Raising a lower bound a few pairs of Majorana operators at a time: 2 electrons in 2 orbitals of [H₃C···H···CH₂CH=CH₂]⁻ with H1 1.31 Å from C2 and 1.32 Å from C6

The reacting complex [H₃C···H···CH₂CH=CH₂]⁻, with H1 1.31 Å from C2 and 1.32 Å from C6, in a straight line. We keep 2 electrons in 2 localized RHF/6-31G orbitals, and freeze the other 32. Filled in the mean field: 1 = σ(H1–C2). Empty: 2 = σ*(C2–H1–C6).

Let a_p and b_p remove an up and a down electron from orbital p, and E_pq = a_p†a_q + b_p†b_q. Then H = Σ h_pq E_pq + ½ Σ (pq|rs) (E_pq E_rs − δ_qr E_ps) is defined by these rounded integrals, with h_pq = h_qp and (pq|rs) = (qp|rs) = (rs|pq). Any others are set to zero. That can drop small repulsion integrals, apart from their mean field, which we add to h. With that and the rounding, this H is only a model of the active space. Energies are in millihartree.
h11 = −828, h22 = 82, h12 = −40
(11|11) = 606, (11|22) = 521, (22|22) = 634
(12|12) = 110
(11|12) = 40, (22|12) = −78

Number the spin orbitals so that c_p = a_p and c_(p+2) = b_p. Take the Majorana operators x_j = c_j† + c_j and w_j = c_j† − c_j, the second without its usual factor of i, to keep everything real. They all anticommute, and x_j† = x_j, w_j† = −w_j, x_j² = 1 and w_j² = −1. The occupation of spin orbital j is (1 − x_j w_j)/2. Then H is the average of this sum and its image under the exchange of up and down, j ↔ j + 2:
30 + 59 x1w1 + 59 x1w2 − 59 w1x2 − 865 x2w2 + 205.5 x1w1x2w2 + 151.5 x1w1x3w3 + 20 x1w2x3w3 − 20 w1x2x3w3 + 260.5 x1w1x4w4 + 27.5 x1w2x3w4 − 55 x1w2w3x4 − 39 x1w2x4w4 + 27.5 w1x2w3x4 + 39 w1x2x4w4 + 158.5 x2w2x4w4

E₀ is the lowest energy of this finite-basis H for N↑ = 1 up and N↓ = 1 down electrons. ⟨H⟩ is linear in the moments, the expectation values of products of Majorana operators. As H is real, we can take the state to be real. Then products that are minus their own adjoint have moment zero, and so do those that change N↑ by an odd number. We also average the state over the exchange, so that images have the same moment. Minimizing ⟨H⟩ over all values of the moments that meet a chosen set of necessary conditions is a semidefinite program, and gives a lower bound (the moment or sum-of-squares hierarchy, or bootstrap).

The conditions that we impose are:
- Box bounds: every moment is within ±1.
- The square O†O has ⟨O†O⟩ ≥ 0 for every real combination O of the operators in a chosen basis, so that their moment matrix ⟨A†B⟩ is positive semidefinite. The basis can hold 1 and any product of two Majorana operators. The matrix has two blocks: mixed, for those that change N↑ by one, and same-spin, for the others. A moment enters the program when it first appears in H or in a condition, so a larger basis can bring new unknowns. So we test a candidate on the known part of its matrix, leaving out the operators whose products with it are new moments.
- Sum rules: ⟨(2N↑ − 2)P⟩ = ⟨(2N↓ − 2)P⟩ = 0 for every operator P that the basis can hold, where 2N↑ = 2 − x1w1 − x2w2 and 2N↓ = 2 − x3w3 − x4w4.

This H is small enough to diagonalize, so we do that first. To make a trial state, we take the main kets of the exact lowest state, and optimize and round their amplitudes. This trial state, which we don't normalize, gives an upper bound. Its kets give the occupations of the spin orbitals, whose creators stand in that order.
ψ = 500|1010⟩ − 30|0101⟩ − 4|0110⟩ − 4|1001⟩
Its energy is U ≈ −1056.629, and its correlation energy, counted from its first ket, is 6.6. By the gap we mean U minus the lower bound, and by a gain or loss a rise or fall of the lower bound. We also use E₀ to judge our progress and decide when to stop.

We start with these operators in the basis:
Block same-spin: 1, x1w1, x2w2, x3w3, x4w4
The bound is then −1396.

At each step we look for single operators or small groups that would rule out the current minimizer, and shortlist them, mainly by cheap estimates that use ψ. We try each candidate by solving again, and keep the one that raises the bound most per operator. Those that we show or work through are picked afterwards: the winner, and a sample that favours large gains and violations. Choices are made before rounding, and ties or very near ties are broken arbitrarily. Gains, losses and computed bounds follow from the rounded gaps, so a very small gain or loss shows as zero. Moments, matrix entries, weights and other diagnostics are each rounded from unrounded values, so they can disagree in the last digits, or show as zero when small. Numbers are computed in floating point unless they are called proved. Proved bounds are rounded outwards, and the windows between them come from the printed numbers, as do percentages. By the minimizer we mean the optimal moments, taken near their analytic centre if they aren't unique.

The dual solution is a certificate: it writes ⟨H⟩ as the bound plus nonnegative terms, such as weighted squares. A term's slack is its value in ψ, so the slacks add up to the gap and show where the bound, or ψ, falls short. In a tight certificate, an operator's square can therefore have a large weight only if the operator nearly annihilates ψ. A certificate's split into squares isn't unique, so squares that we quote in different places can come from different splits.

Step 1. The gap is 339. We try 22 candidates, and show 9.
Terms with most slack, taking at most one from each block: 59(1 + ⟨x1w2⟩) has 60; 59(1 − ⟨w1x2⟩) has 60; 55(1 − ⟨x1w2w3x4⟩) has 48.
(a) The minimizer has ⟨w1x2⟩ = 1 (−0.01 in ψ; coefficient −59 in ⟨H⟩, counting every term with this moment), ⟨x1w2⟩ = −1 (0.01 in ψ; coefficient 59 in ⟨H⟩), ⟨w1x2x3w3⟩ = 1 (0.02 in ψ; coefficient −20 in ⟨H⟩), ⟨x1w1⟩ = −1 and ⟨x1w2w3x4⟩ = 1. For O = w3x4 − 0.8 x1w1 − 0.8 x1w2 − 1,
⟨O†O⟩ = 3.28 − 1.6⟨w1x2x3w3⟩ − 1.6⟨x1w2w3x4⟩ − 2⟨w1x2⟩ + 1.6⟨x1w1⟩ + 1.6⟨x1w2⟩ = 3.28 − 1.60 − 1.60 − 2.00 − 1.60 − 1.60 = −5.12, against 1.5 in ψ.
Adding x1w2 and w3x4 would constrain ⟨x1w2⟩, ⟨w1x2⟩, ⟨x1w2w3x4⟩, ⟨x1w2x3w3⟩ and 3 more, whose box-bound terms have slack 60 + 60 + 48 + 29 + 87 = 284. They gain 228, and separately they gain 169 and 169.
(b) The minimizer has ⟨x1w2x3w3⟩ = −1 (−0.02 in ψ; coefficient 20 in ⟨H⟩). For O = x1w2 + x3w3 + 1,
⟨O†O⟩ = 3 + 2⟨x1w2x3w3⟩ + 2⟨x1w2⟩ + 2⟨x1w1⟩ = 3.00 − 2.00 − 2.00 − 2.00 = −3.00, against 1.0 in ψ.
Adding x1w2 would constrain ⟨x1w2⟩, ⟨x1w2x3w3⟩ and ⟨x1w2x4w4⟩, whose box-bound terms have slack 60 + 29 + 29 = 118. It gains 169.
Gains from other candidates: x1w2, w1x2 and w1w2 → 236; x1w2, w1x2 and w3x4 → 229; w1x2 → 169; w1x2 and x3w4 → 228; x3w4 → 169; w3x4 → 169; w1w4, x2x3 and x2w4 → 86.
We keep x1w2. The new certificate has x1w2 in the square of x4w4 + 0.98 x2w2 − 0.25 x1w2 − 2, with weight 116.

Step 2. The gap is 169.9. We try 22 candidates, and show 8.
(a) The minimizer has ⟨w1x2x3w3⟩ = 1 (0.02 in ψ; coefficient −20 in ⟨H⟩), ⟨x1w2w3x4⟩ = 1 (0.12 in ψ; coefficient −55 in ⟨H⟩), ⟨x1w1⟩ = −0.99, ⟨x1w2⟩ = −0.13 and ⟨w1x2⟩ = 0.13. For O = x1w1 − w3x4 + 0.6 x1w2 + 0.7,
⟨O†O⟩ = 2.85 − 2⟨w1x2x3w3⟩ + 1.4⟨x1w1⟩ − 1.2⟨x1w2w3x4⟩ − 1.4⟨w1x2⟩ + 0.84⟨x1w2⟩ = 2.85 − 2.00 − 1.39 − 1.20 − 0.18 − 0.11 = −2.03, against 1.3 in ψ.
Adding w3x4 would constrain ⟨x1w2w3x4⟩, ⟨w1x2x3w3⟩ and ⟨w1x2x4w4⟩, whose box-bound terms have slack 48 + 29 + 29 = 106. It gains 59.4.
(b) The minimizer has ⟨w1x2x4w4⟩ = −1 (−0.02 in ψ; coefficient 39 in ⟨H⟩). For O = x2w4 + 0.7 w1x3 − 0.7 w1x4,
⟨O†O⟩ = 1.98 − 1.4⟨x1w2w3x4⟩ + 1.4⟨w1x2x4w4⟩ = 1.98 − 1.40 − 1.40 = −0.82, against 1.8 in ψ.
Adding w1x3, w1x4 and x2w4 would constrain ⟨x1w2w3x4⟩ and ⟨w1x2x4w4⟩, whose box-bound terms have slack 48 + 29 = 77. They gain 33.4.
Gains from other candidates: x1x2, w1w2 and x3w4 → 32.7; w1x2 → 57.5; x3x4, x3w4 and w3w4 → 32.7; x1w3, w1w3 and w2x4 → 46.5; x1x4, x1w4 and w2w3 → 46.5; x1x4, w1x4 and w2w3 → 46.5.
We keep w3x4.

Step 3. The gap is 110.5. We try 22 candidates, and show 10.
Terms with most slack: the square of x1w2 − w3x4 − 0.77 x2w2 + 1.3 + … with weight 29 has 54; 28(1 + ⟨x1w2x3w4⟩) has 24; 28(1 + ⟨w1x2w3x4⟩) has 24.
(a) The minimizer has ⟨x1w2w3x4⟩ = 0.97 (0.12 in ψ; coefficient −55 in ⟨H⟩) and ⟨x1w1⟩ = −0.99. For O = w1x2 + 0.7 x1x2 − 0.7 x3w4,
⟨O†O⟩ = 1.98 + 1.4⟨x1w1⟩ − 1.4⟨x1w2w3x4⟩ = 1.98 − 1.39 − 1.36 = −0.77, against 0.42 in ψ.
Adding x1x2, w1x2 and x3w4 would constrain ⟨x1w2x3w4⟩ and ⟨w1x2w3x4⟩, whose box-bound terms have slack 24 + 24 = 48. They gain 108.8, and separately they gain 58.0, 0.7 and 0.7.
(b) The minimizer has ⟨x2w2⟩ = 0.99. For O = x1w2 − 0.7 x1x2 − 0.7 w3x4,
⟨O†O⟩ = 1.98 − 1.4⟨x2w2⟩ − 1.4⟨x1w2w3x4⟩ = 1.98 − 1.39 − 1.36 = −0.77, against 0.42 in ψ.
Adding x1x2 gains 58.0.
Gains from other candidates: w1x2 → 0.7; w1w2 → 58.0; x3x4 → 58.0; x3w4 → 0.7; w3w4 → 58.0; x1w4, w1w4 and w2x3 → 23.9; w1w3, x2x4 and x2w4 → 23.9; w1x4, x2w3 and w2w3 → 23.9.
We keep x1x2. To see why x1x2 and x1w2 go together, note that x1x2|1010⟩ = x1w2|1010⟩. So this ket of ψ is annihilated by x1x2 − x1w2. Its square averages to 0.015 in ψ, against 1.0 for x1x2 alone. The new certificate has x1x2 in the square of x2w2 + 0.96 x1x2 − 0.96 x1w2 − 1.13 + …, with weight 207.

Step 4. The gap is 52.5. We try 22 candidates, and show 8.
Terms with most slack: 28(1 + ⟨x1w2x3w4⟩) has 24; 28(1 + ⟨w1x2w3x4⟩) has 24.
(a) The minimizer has ⟨x1w2x3w4⟩ = −1 (−0.12 in ψ; coefficient 27.5 in ⟨H⟩), ⟨w1x2w3x4⟩ = −1 (−0.12 in ψ; coefficient 27.5 in ⟨H⟩), ⟨x1w1x2w2⟩ = −1 and ⟨x1w2w3x4⟩ = 0.06. For O = x1w2 + w1x2 + x3w4 + w3x4,
⟨O†O⟩ = 4 + 4⟨x1w1x2w2⟩ + 2⟨x1w2x3w4⟩ + 4⟨x1w2w3x4⟩ + 2⟨w1x2w3x4⟩ = 4.00 − 4.00 − 2.00 + 0.24 − 2.00 = −3.76, against 0 in ψ.
Adding w1x2 and x3w4 would constrain ⟨x1w2x3w4⟩ and ⟨w1x2w3x4⟩, whose box-bound terms have slack 24 + 24 = 48. They gain 50.8, and separately they gain 26.9 and 26.9.
(b) The minimizer has ⟨x1w1⟩ = −0.99. For O = x2w3 + 0.7 w1x4 + 0.7 x2x3,
⟨O†O⟩ = 1.98 + 1.4⟨w1x2w3x4⟩ + 1.4⟨x1w1⟩ = 1.98 − 1.40 − 1.39 = −0.81, against 0.42 in ψ.
Adding w1x4, x2x3 and x2w3 would constrain ⟨w1x2w3x4⟩, whose box-bound term has slack 24. They gain 24.3.
Gains from other candidates: w1x2 → 26.9; x3w4 → 26.9; x1x3, w2x4 and w2w4 → 24.3; x1x4, w1x4 and x2w3 → 24.3; x1w4, w1w4 and w2x3 → 24.3; w1x4, w1w4 and x2w3 → 24.3.
We keep w1x2. Note that w1x2|1010⟩ = −x1w2|1010⟩. So this ket of ψ is annihilated by w1x2 + x1w2. Its square averages to 0 in ψ, against 1.0 for w1x2 alone. The new certificate has w1x2 in the square of w1x2 + 0.91 x1w2 + 0.09 x1x2 + 0.01 w3x4 + …, with weight 1319, and its cross terms with w1x2 supply all of the coefficient 27.5 of ⟨w1x2w3x4⟩ in ⟨H⟩.

Step 5. The gap is 25.60. We try 21 candidates, and show 7.
Terms with most slack: 28(1 + ⟨x1w2x3w4⟩) has 24.
(a) The minimizer has ⟨x1w2x3w4⟩ = −1 (−0.12 in ψ; coefficient 27.5 in ⟨H⟩) and ⟨x2w2⟩ = 0.99. For O = x1w2 − 0.7 x1x2 + 0.7 x3w4,
⟨O†O⟩ = 1.98 − 1.4⟨x2w2⟩ + 1.4⟨x1w2x3w4⟩ = 1.98 − 1.39 − 1.40 = −0.81, against 0.42 in ψ.
Adding x3w4 would constrain ⟨x1w2x3w4⟩, whose box-bound term has slack 24.2. It gains 23.87.
(b) The minimizer has ⟨x1w1⟩ = −0.99. For O = x1x3 + 0.7 x1w3 + 0.7 w2w4,
⟨O†O⟩ = 1.98 + 1.4⟨x1w1⟩ + 1.4⟨x1w2x3w4⟩ = 1.98 − 1.39 − 1.40 = −0.81, against 0.42 in ψ.
Adding x1x3, x1w3 and w2w4 would constrain ⟨x1w2x3w4⟩, whose box-bound term has slack 24.2. They gain 23.84.
Gains from other candidates: x1x3, w1x3 and w2w4 → 23.84; x1x3, x2w4 and w2w4 → 23.84; x1x3, w2x4 and w2w4 → 23.84; x1x4, x1w4 and w2x3 → 23.84; x1w4, w1w4 and w2x3 → 23.84.
We keep x3w4. Note that x3w4|1010⟩ = −w3x4|1010⟩. So this ket of ψ is annihilated by x3w4 + w3x4. Its square averages to 0 in ψ, against 1.0 for x3w4 alone. The new certificate has x3w4 in the square of x3w4 + w3x4 + 0.01 x1w2 + …, with weight 1366, and its cross terms with x3w4 supply all of the coefficient 27.5 of ⟨x1w2x3w4⟩ in ⟨H⟩.

Step 6. The gap is 1.734.
The off-diagonal moments that lower the minimizer's energy most, relative to ψ, are ⟨x1w2w3x4⟩ = 0.150 (0.119 in ψ; coefficient −55 in ⟨H⟩), ⟨x1w2x3w4⟩ = −0.150 (−0.119 in ψ; coefficient 27.5 in ⟨H⟩), ⟨w1x2w3x4⟩ = −0.150 (−0.119 in ψ; coefficient 27.5 in ⟨H⟩) and ⟨x1w2⟩ = 0.0130 (0.0150 in ψ; coefficient 59 in ⟨H⟩).
We find no single operator or small group that rules out the minimizer.
A larger group can help where its members can't. So when progress is slow, we may also add many of a block's operators at once, and repeatedly drop those that the certificate needs least. Of the groups along the way that are small enough for one step (never over 14) and keep over 15% of the gain that the pruning starts with, we take the one that gains most per operator. Blocks that lack fewer than four operators are left out. A dash means that the operators added gain too little to be worth pruning, or that pruning left no such group.
block | missing operators | gain from all | group left by pruning | its gain | per operator
mixed | 16 | 1.733 | w1w3, x2x4, x2w4, w2x3, w2w3, w2x4 | 1.733 | 0.289
We keep w1w3, x2x4, x2w4, w2x3, w2w3 and w2x4.

With 11 operators added, the bound is −1056.630 and the gap is 0.001. We stop here, because little is left to gain in this way.

Putting every allowed operator into the basis would leave a gap of 0.001.

For a proof in whole numbers, we take the conditions that we chose, and leave out operators or split blocks wherever that loses little. We then search for whole numbers near their sum-of-squares certificate for 100⟨H⟩, by lattice reduction and simulated annealing, having found nothing good enough for 40⟨H⟩. Each Gram matrix Z below is given by its lower triangle. It is positive semidefinite, since in Gaussian elimination every pivot is positive, and so Σ Z_AB ⟨A†B⟩ ≥ 0.

x1w2: 52185
x3w4: 1375 47411
w3x4: 388 46872 46488
w1x2: 43415 −3138 −2786 46273
x1x2: −8663 −4476 −3152 2830 11360
x4w4: −4372 −632 −168 0 4294 3581
x2w2: 4245 557 114 54 −4115 −3521 3464
Pivots: 52185, 47375, 131, 59, 0.06, 8.8, 0.13

x2x4: 34713
w2x4: −18990 12504
x2w4: −15464 6338 9017
w1w3: 4161 −2263 −1867 499
w2w3: −2836 1785 1029 −338 265
w2x3: −2554 1669 865 −304 246 230
Pivots: 34713, 2115, 0.05, 0.14, 5.6, 0.002

Sum rules: (2N↑ − 2)(252 + 250023 x1w1 − 2330 x1x2 − 15372 x3w3 − 2000 x3w4 + 2000 w3x4 − 10442 x4w4)
Subtract the averages of all these from 100⟨H⟩. For example, these coefficients of 100⟨H⟩ split as follows:
⟨x1w2⟩: 5900 = 8230 (same-spin) − 2330 (sum rules)
⟨w1x2⟩: −5900 = −3570 (mixed) − 2330 (sum rules)
⟨x1w2x3w3⟩: 2000 = 2000 (sum rules)
⟨x1w2x3w4⟩: 2750 = 2750 (same-spin)
⟨x1w2w3x4⟩: −5500 = −5500 (same-spin)
⟨x1w2x4w4⟩: −3900 = −7630 (same-spin) + 1730 (mixed) + 2000 (sum rules)
⟨w1x2w3x4⟩: 2750 = −5572 (same-spin) + 8322 (mixed)
⟨w1x2x4w4⟩: 3900 = 228 (same-spin) + 5672 (mixed) − 2000 (sum rules)
The remainder is −14967 − 14⟨x2w2⟩ + 89999⟨x1w1x2w2⟩ − 222⟨x1w1x3w3⟩ + 236⟨x1w1x4w4⟩ − 226⟨x2w2x4w4⟩, which by the box bounds is at least −105664.
So E₀ ≥ −105664/100. The computed bound was −1056.630, so this shorter proof gives up 0.010.

With the trial state, we have proved −1056.640 ≤ E₀ ≤ −1056.629, a window of 0.011, or 0.17% of ψ's correlation energy. Our earlier diagonalization gave E₀ ≈ −1056.630, so the lower bound is off by 0.010 and the upper by 0.001.